Exactly solvable pieces for the SU(3) Heisenberg model on the face-centred cubic lattice

SU(3) spins, each with three colours, sit on the infinite face-centred cubic lattice. Its 3D cell has one site (A), and A(1,0,0) is A shifted by (1,0,0) cells. Each cell's six bonds are equivalent, with J = 1: A–A(1,0,0), A–A(0,1,0), A–A(0,0,1), A–A(1,−1,0), A–A(1,0,1), A–A(0,1,1).
H = Σ J Pᵢⱼ counts each bond once, and Pᵢⱼ swaps two sites' colours. Bound the ground-state energy per site, e.

Decimal bounds are rounded outwards (lower ones down, upper ones up). Gaps and percentages come from the printed numbers.

Let p be the mean of ⟨P⟩ over the bonds. There are 6 bonds per site, so e = 6p. An operator inequality on a small piece, averaged over its symmetry copies, constrains p in any state. Minimizing e under such constraints gives a lower bound. A piece's sites are numbered as listed. The sum C of all swaps within a set equals Σ (column − row) over the boxes of its Young diagram, which has at most three rows, and subsets' diagrams combine by the Littlewood–Richardson rule. Diagrams are given by row lengths, in the order of the C terms.

Single bonds allow −1 ≤ p ≤ 1, so e ≥ −6, with the optimum p = −1.

Stars.
(a) On the twelve-arm star {A, A(1,0,0), A(−1,0,0), A(0,1,0), A(0,−1,0), A(0,0,1), A(0,0,−1), A(1,−1,0), A(−1,1,0), A(1,0,1), A(−1,0,−1), A(0,1,1), A(0,−1,−1)}, P₁₂+P₁₃+P₁₄+P₁₅+P₁₆+P₁₇+P₁₈+P₁₉+P₁,₁₀+P₁,₁₁+P₁,₁₂+P₁,₁₃ = C(1…13) − C(2…13) has minimum −2, at [6,6,1] [6,6] (C = 22, 24), [7,5,1] [7,5] (C = 24, 26), [8,4,1] [8,4] (C = 28, 30) and others, and next −1. Its twelve bonds give 12p ≥ −2, which the last optimum's −12 violates.
By (a), e = (1/2)(12p) ≥ −1, now at p = −1/6.

Simplices.
(b) On the tetrahedron {A, A(1,0,0), A(0,1,0), A(0,0,−1)}, P₁₂+P₁₃+P₁₄+P₂₃+P₂₄+P₃₄ = C(1…4) has minimum −2, at [2,1,1], and next 0, at [2,2]. Its six bonds give 6p ≥ −2, which the last optimum's −1 satisfies.
They gain nothing, as p = −1/6 still satisfies the one inequality kept for these pieces.

Complete multipartite pieces.
(c) On the complete multipartite graph of 1 + 1 + 4 sites {A, A(1,0,0), A(0,1,0), A(0,0,−1), A(1,−1,0), A(1,0,1)}, P₁₂+P₁₃+P₁₄+P₁₅+P₁₆+P₂₃+P₂₄+P₂₅+P₂₆ = C(1…6) − C(3…6) has minimum −3, at [2³] [2,2] (C = −3, 0) and [4,1,1] [4] (C = 3, 6), and next −2, at [3,2,1] [3,1] (C = 0, 2). Its nine bonds give 9p ≥ −3, which the last optimum's −3/2 satisfies.
They gain nothing, as p = −1/6 still satisfies the one inequality kept for these pieces.

Pieces with weighted inner bonds gain nothing, as p = −1/6 still satisfies both inequalities kept for these pieces: −3p ≥ −3, from weights 1 (2–3) and −2 (1–2, 1–3) on the triangle {A, A(1,0,0), A(0,1,0)}; and 18p ≥ −6, from weights 3 (1–2, 1–3, 1–4, 1–5) and 2 (3–4, 3–5, 4–5) on the 5-site piece {A, A(−1,0,0), A(1,0,0), A(0,1,0), A(0,0,−1)}.

Trial states give upper bounds.
A group of n sites, antisymmetrized in n colours, has P = −1 inside. Between groups of n and m sites with s colours in common, ⟨P⟩ = s/(nm).
Colour {A, A(0,0,1), A(0,1,1)} with 1,2,3, and repeat by (1,0,0), (1,−1,1) and (0,1,2). Then p = (3 × (−1) + 15 × 1/3)/18 = 1/9, so e ≤ 2/3 < 0.6667.
Random colours have e = 2, and the trial state gains 4/3 on that.

Each row keeps the pieces above it, except in the last column. Gaps run from the exact fractions above to the 2/3 of the trial state, relative to that gain.
pieces added | inequalities kept for these pieces (the strongest for each left side) | e ≥ | gap | e ≥ from these and single bonds
single bonds | 2 | −6.0000 | 500% | −6.0000
stars | 1 | −1.0000 | 125% | −1.0000
simplices | 1 | −1.0000 | 125% | −2.0000
complete multipartite pieces | 1 | −1.0000 | 125% | −2.0000
pieces with weighted inner bonds | 2 | −1.0000 | 125% | −2.0000
The last column also rests on:
  for simplices, e = (6p) ≥ −2
  for complete multipartite pieces, e = (2/3)(9p) ≥ −2
  for pieces with weighted inner bonds, e = (1/3)(18p) ≥ −2

So −1.0000 ≤ e ≤ 0.6667.

With unweighted pieces alone, the bound depends on the number of colours as follows:
colours | inequalities that decide | e ≥
2 | 3p ≥ 0 (triangle) | 0
3 | 12p ≥ −2 (twelve-arm star) | −1
4 | 12p ≥ −3 (twelve-arm star) | −3/2
5 | 12p ≥ −4 (twelve-arm star) | −2
6 | 12p ≥ −5 (twelve-arm star) | −5/2
8 | 12p ≥ −7 (twelve-arm star) | −7/2